Zero-point energy of ¹³³Cs¹⁶O from local energies

The ²Π state of ¹³³Cs¹⁶O, not rotating and with electron spin ignored, is modelled in cm⁻¹ on the whole line by

H = −1.7 d²/dx² + V, V = 15400y² + 100y³ + 1400y⁴, y = 1 − e⁻ˣ < 1.

Here x = 1.2(r − 2.532) for a bond length r in Å, and the reduced mass 14.277 u gives the kinetic coefficient K = 1.7. V was fitted to CCSD(T)/def2-TZVPP energies from 2.23 to 3.01 Å (rms error 2 cm⁻¹ about its unrounded minimum) and made to keep a single well outside that range; the rounded numbers define H.

Enclose the lowest eigenvalue E₀, and test the spectroscopic formulas for ¹³³Cs¹⁶O against it. All claims are about this model, not about experiment.

Bounds, including any figure marked "at least", are rounded outwards (lower ones down, upper ones up). Slacks and percentages come from the printed numbers.

Expanding, V = 15400(x² − 0.9935x³ + 0.6645x⁴ + …). Perturbation theory then gives levels Y₀₀ + ωₑ(v + ½) − ωₑxₑ(v + ½)², with ωₑ = 2√(1.7·15400) = 323.604697, ωₑxₑ = 1.451758 and Dunham's constant Y₀₀ = 0.056559.

A Morse curve D(y − η)² has levels (2v + 1)√(KD)(1 − η) − K(v + ½)². With D = 15413 and η = −1.7×10⁻⁵, V minus that curve is about −4.454×10⁻⁶ − 0.524y − 13y² + 100y³ + 1400y⁴, which is at least −0.04 (lowest at y = −0.093). So

E₀ ≥ √(1.7·15413)·1.000017 − 1.7/4 − 0.04 ≥ 161.408.

For A = d/dx + W(y), H = K A†A + U with U = V − KW² + K(1 − y)dW/dy, so E₀ ≥ min U. A linear W repeats the Morse comparison. A term wy² in W would cancel the 100y³ at w ≈ 0.309, and keeps U bounded below for |w| < √(1400/1.7) = 28.7. Take

W = −0.49676 + 95.22y + 0.31y²,
U ≈ 161.4545 + 0.005056y − 14.17y² − 0.3619y³ + 1400y⁴.

U has minima 161.4184 at y = −0.071 and 161.4188 at y = 0.071, so E₀ ≥ 161.418. That removes 11% of the Morse bound's slack. It is still 0.077 under the best upper bound below, 161.4953830. In an uncertified grid solution the discarded K⟨A†A⟩ accounts for 0.00010 cm⁻¹, and the rest is the mean of U above the bound.

From above, take φ = exp(−94.8x − 95.3e⁻ˣ). Integrating by parts, 190.6⟨yⁿ⁺¹⟩ = (1 − n)⟨yⁿ⟩ + n⟨yⁿ⁻¹⟩, so ⟨y⟩ = 0.005247, ⟨y²⟩ = 0.00524658972, ⟨y³⟩ = 2.7527×10⁻⁵ and ⟨y⁴⟩ = 8.229127×10⁻⁵. The kinetic energy is 1.7·94.8/2, and

E₀ ≤ ⟨H⟩ ≈ 80.5800000 + 80.7974816 + 0.0027527 + 0.1152078, at most 161.495443.

The local energy Hφ/φ ≈ 161.585 − 39.55y² + 100y³ + 1400y⁴ has variance σ² = 0.046486. Also V ≥ 15400y² − 1, which puts E₁ above 480.5. Temple's inequality, E₀ ≥ ⟨H⟩ − σ²/(E₁ − ⟨H⟩), then lowers ⟨H⟩ by 0.046486/(480.5 − 161.495443) ≈ 0.0001457, to E₀ ≥ 161.495296.

Now multiply φ by a polynomial F(y). Any positive ψ gives Barta's bound E₀ ≥ min Hψ/ψ, which is the factorization with W = −ψ′/ψ; a linear program chooses F for it. Temple's bound uses the F of lowest energy (Ritz's). Each slack is the distance below 161.4953830, relative to the anharmonic shift |E₀ − ωₑ/2| = 0.307.

degree ≤ | Barta | slack | Temple | slack | Ritz (upper) | time
0 | 161.06 | 142% | 161.495296 | 0.028% | 161.495443 | 100 ms
2 | 161.413 | 27% | 161.495295 | 0.029% | 161.495415 | 400 ms
4 | 161.415 | 26% | 161.4953804 | 0.00085% | 161.4953836 | 500 ms
6 | 161.4924 | 0.97% | 161.4953829 | 3.3×10⁻⁵% | 161.4953830 | 700 ms
8 | 161.49528 | 0.034% | 161.4953829 | 3.3×10⁻⁵% | 161.4953830 | 1.3 s

Barta's certificate for degree ≤ 6 is F = 1 − 0.00274y + 0.02717y² − 0.071y³ − 1.14y⁴ − 0.75y⁵ + 0.94y⁶. Its local energy dips to 161.49260 at y = −0.145, 161.49247 at y = −0.014 and 161.49250 at y = 0.108, while φ has an rms width of 0.072 in y. Sturm's theorem shows that neither F nor (H − 161.4924)(Fφ)/φ has a root with y ≤ 1.

No Barta bound in the table passes Temple's for φ alone. For ¹³³Cs¹⁶O the best enclosure is 161.4953829 ≤ E₀ ≤ 161.4953830 cm⁻¹. Hence ωₑ/2 = 161.802 is too high by at least 0.30, ωₑ/2 − ωₑxₑ/4 = 161.4394 is too low by at least 0.055 and ωₑ/2 − ωₑxₑ/4 + Y₀₀ = 161.495968 is too high by at least 0.00058.

Gaps and ratios use the printed bounds unless stated. Intermediate decimals and uncertified values are each rounded from full precision. The final lower bound is the table's at degree 6, and the worked certificates are lower rungs.